Casimir bounds for a Heisenberg magnet on a graph of eight sites and nine bonds

Site i has spin sᵢ and spin vector Sᵢ (ħ = 1). Enclose the lowest eigenvalue E₀ of
  (a) H = S₁·S₂ + S₂·S₃ + 2S₃·S₄ + 2S₃·S₅ + S₄·S₆ + 2S₅·S₆ + 2S₅·S₇ + 2S₆·S₈ + S₇·S₈, with spin 1 on sites 1, 2, 4, 5 and 7; 1/2 on sites 3, 6 and 8
  (b) H = 2S₁·S₂ + S₂·S₃ + 2S₃·S₄ + S₃·S₅ + S₄·S₆ + 2S₅·S₆ + 2S₅·S₇ + 2S₆·S₈ + S₇·S₈, with all spins 1/2
  (c) H = S₁·S₂ + S₂·S₃ + 2S₃·S₄ + 3S₃·S₅ + 2S₄·S₆ + 2S₅·S₆ + S₅·S₇ + S₆·S₈ + 3S₇·S₈, with spin 1 on sites 1 and 5; 3/2 on sites 2, 3, 4, 6 and 8; 2 on site 7

Bounds are rounded outwards (lower ones down, upper ones up). Percentages come from the rounded numbers as printed.

(a) Giving each term its own lowest eigenvalue, E₀ ≥ −33/2. Larger blocks can do better, and the addition of angular momenta solves some of them.

If the spins of two groups of sites add up to p ≥ q, the scalar product of their spin vectors is at least −q(p + 1). Allowing stars (a site with some of its neighbours), write H as the sum of the left sides in
  S₁·S₂ ≥ −1·2 = −2
  S₃·S₄ ≥ −(1/2)·2 = −1
  S₅·S₇ ≥ −2
  S₃·(S₂ + S₄ + S₅) ≥ −(1/2)·4 = −2
  S₅·(S₃ + S₆ + S₇) ≥ −1·3 = −3
  S₆·(S₄ + S₅ + S₈) ≥ −(1/2)·(7/2) = −7/4
  S₈·(S₆ + S₇) ≥ −(1/2)·(5/2) = −5/4
The shared terms add up: 1 + 1 = 2 for S₃·S₄, S₅·S₇, S₃·S₅, S₅·S₆, S₆·S₈. So E₀ ≥ −13. Allowing bipartite blocks (two groups with every bond between them) gains nothing.

For an upper bound, take the state with
  S₃ + S₆ + S₇ (spin 2) and S₄ + S₅ + S₈ (spin 5/2) coupled to spin 1/2 up, with scalar product −7 and ⟨S₃ᶻ⟩ = ⟨S₆ᶻ⟩ = −1/6, ⟨S₄ᶻ⟩ = ⟨S₅ᶻ⟩ = 7/15, ⟨S₇ᶻ⟩ = −1/3, ⟨S₈ᶻ⟩ = 7/30
  the singlet S₁·S₂ = −2
In a group of sites at its largest spin p, Sᵢ acts as sᵢ/p times the group's spin, and an inner bond gives sᵢsⱼ. The moments follow from a rule: if spins p and q are coupled to total spin S with Sᶻ = S, the first has the mean z component [S(S+1) + p(p+1) − q(q+1)]/(2S + 2). A bond between separate factors of the state gives ⟨Sᵢᶻ⟩⟨Sⱼᶻ⟩. This gives ⟨H⟩ = −2 + 2·(−7/10) + 2·(−7/10) − 7/10 + 2·(−7/10) + 2·(−7/5) + 2·(−7/20) − 7/10 = −111/10 = −11.1.

Hence −13 ≤ E₀ ≤ −11.1, a gap of 17% of the trial energy's depth below the spectrum's mean (at 0). Numerically (uncertified) E₀ ≈ −11.7888, so the lower bound has 64% of the slack.

(b) Term by term, E₀ ≥ −21/2.

Allowing stars, write H as the sum of the left sides in
  S₁·S₂ ≥ −(1/2)·(3/2) = −3/4
  2S₃·S₄ ≥ −2·(1/2)·(3/2) = −3/2
  S₅·S₇ ≥ −3/4
  S₂·(S₁ + S₃) ≥ −1
  S₅·(S₃ + S₆ + S₇) ≥ −5/4
  S₆·(S₄ + S₅ + S₈) ≥ −5/4
  S₈·(S₆ + S₇) ≥ −1
Here 1 + 1 = 2 for S₁·S₂, S₅·S₇, S₅·S₆, S₆·S₈. So E₀ ≥ −15/2 = −7.5. Allowing bipartite blocks gains nothing.

For an upper bound, take 2a + 4b + c, where a = (1,2)(3,4)(5,6)(7,8), b = (1,2)(3,4)(5,7)(6,8), c = (1,2)(3,5)(4,6)(7,8) are products of singlets (↑↓ − ↓↑)/√2. Between two of them, Sᵢ·Sⱼ is −3/4 or 3/4 times the overlap if their bonds link i to j in an odd or even number of steps, and otherwise 0. So
  ⟨a|H|a⟩ = (3/4)(−2 − 2 − 2 − 1) = −21/4
  ⟨a|b⟩ = 1/2, ⟨a|H|b⟩ = (3/8)(−2 − 2 − 2 − 2 − 2 − 1) = −33/8
  ⟨a|c⟩ = 1/2, ⟨a|H|c⟩ = (3/8)(−2 − 2 − 1 − 1 − 2 − 1) = −27/8
  ⟨b|H|b⟩ = (3/4)(−2 − 2 − 2 − 2) = −6
  ⟨b|c⟩ = 1/4, ⟨b|H|c⟩ = (3/16)(−2 − 2 − 1 − 1 − 2 − 2 − 2 − 1) = −39/16
  ⟨c|H|c⟩ = (3/4)(−2 − 1 − 1 − 1) = −15/4
and ⟨H⟩ = [4·(−21/4) + 16·(−33/8) + 4·(−27/8) + 16·(−6) + 8·(−39/16) − 15/4]/[4 + 16·(1/2) + 4·(1/2) + 16 + 8·(1/4) + 1] = −293/44 ≤ −6.6590.

Hence −7.5 ≤ E₀ ≤ −6.6590, a gap of 13% of the trial energy's depth below the spectrum's mean (at 0). Numerically E₀ ≈ −6.7622, so the lower bound has 88% of the slack.

(c) Term by term, E₀ ≥ −54.

Allowing stars, write H as the sum of the left sides in
  S₁·S₂ ≥ −1·(5/2) = −5/2
  S₃·S₅ ≥ −5/2
  3S₇·S₈ ≥ −3·(3/2)·3 = −27/2
  S₃·(S₂ + S₄ + S₅) ≥ −(3/2)·5 = −15/2
  S₄·(S₃ + S₆) ≥ −(3/2)·4 = −6
  S₅·(S₃ + S₆ + S₇) ≥ −1·6 = −6
  S₆·(S₄ + S₅ + S₈) ≥ −15/2
Here 1 + 1 + 1 = 3 for S₃·S₅; 1 + 1 = 2 for S₃·S₄, S₄·S₆, S₅·S₆. So E₀ ≥ −91/2 = −45.5. Allowing bipartite blocks gains nothing.

For an upper bound, take the state with
  S₁ and S₂ coupled to spin 1/2 down, with scalar product −5/2 and ⟨S₁ᶻ⟩ = 1/3, ⟨S₂ᶻ⟩ = −5/6
  S₄ + S₅ (spin 5/2) and S₃ + S₆ (spin 3) coupled to spin 1/2 up, with scalar product −10 and ⟨S₃ᶻ⟩ = ⟨S₆ᶻ⟩ = 2/3, ⟨S₄ᶻ⟩ = −1/2, ⟨S₅ᶻ⟩ = −1/3
  S₇ and S₈ coupled to spin 1/2 up, with scalar product −9/2 and ⟨S₇ᶻ⟩ = 1, ⟨S₈ᶻ⟩ = −1/2
This gives ⟨H⟩ = −5/2 + (−5/6)·(2/3) + 2·(−3) + 3·(−2) + 2·(−3) + 2·(−2) − 1/3 + (2/3)·(−1/2) + 3·(−9/2) = −353/9 ≤ −39.2222.

Hence −45.5 ≤ E₀ ≤ −39.2222, a gap of 16% of the trial energy's depth below the spectrum's mean (at 0).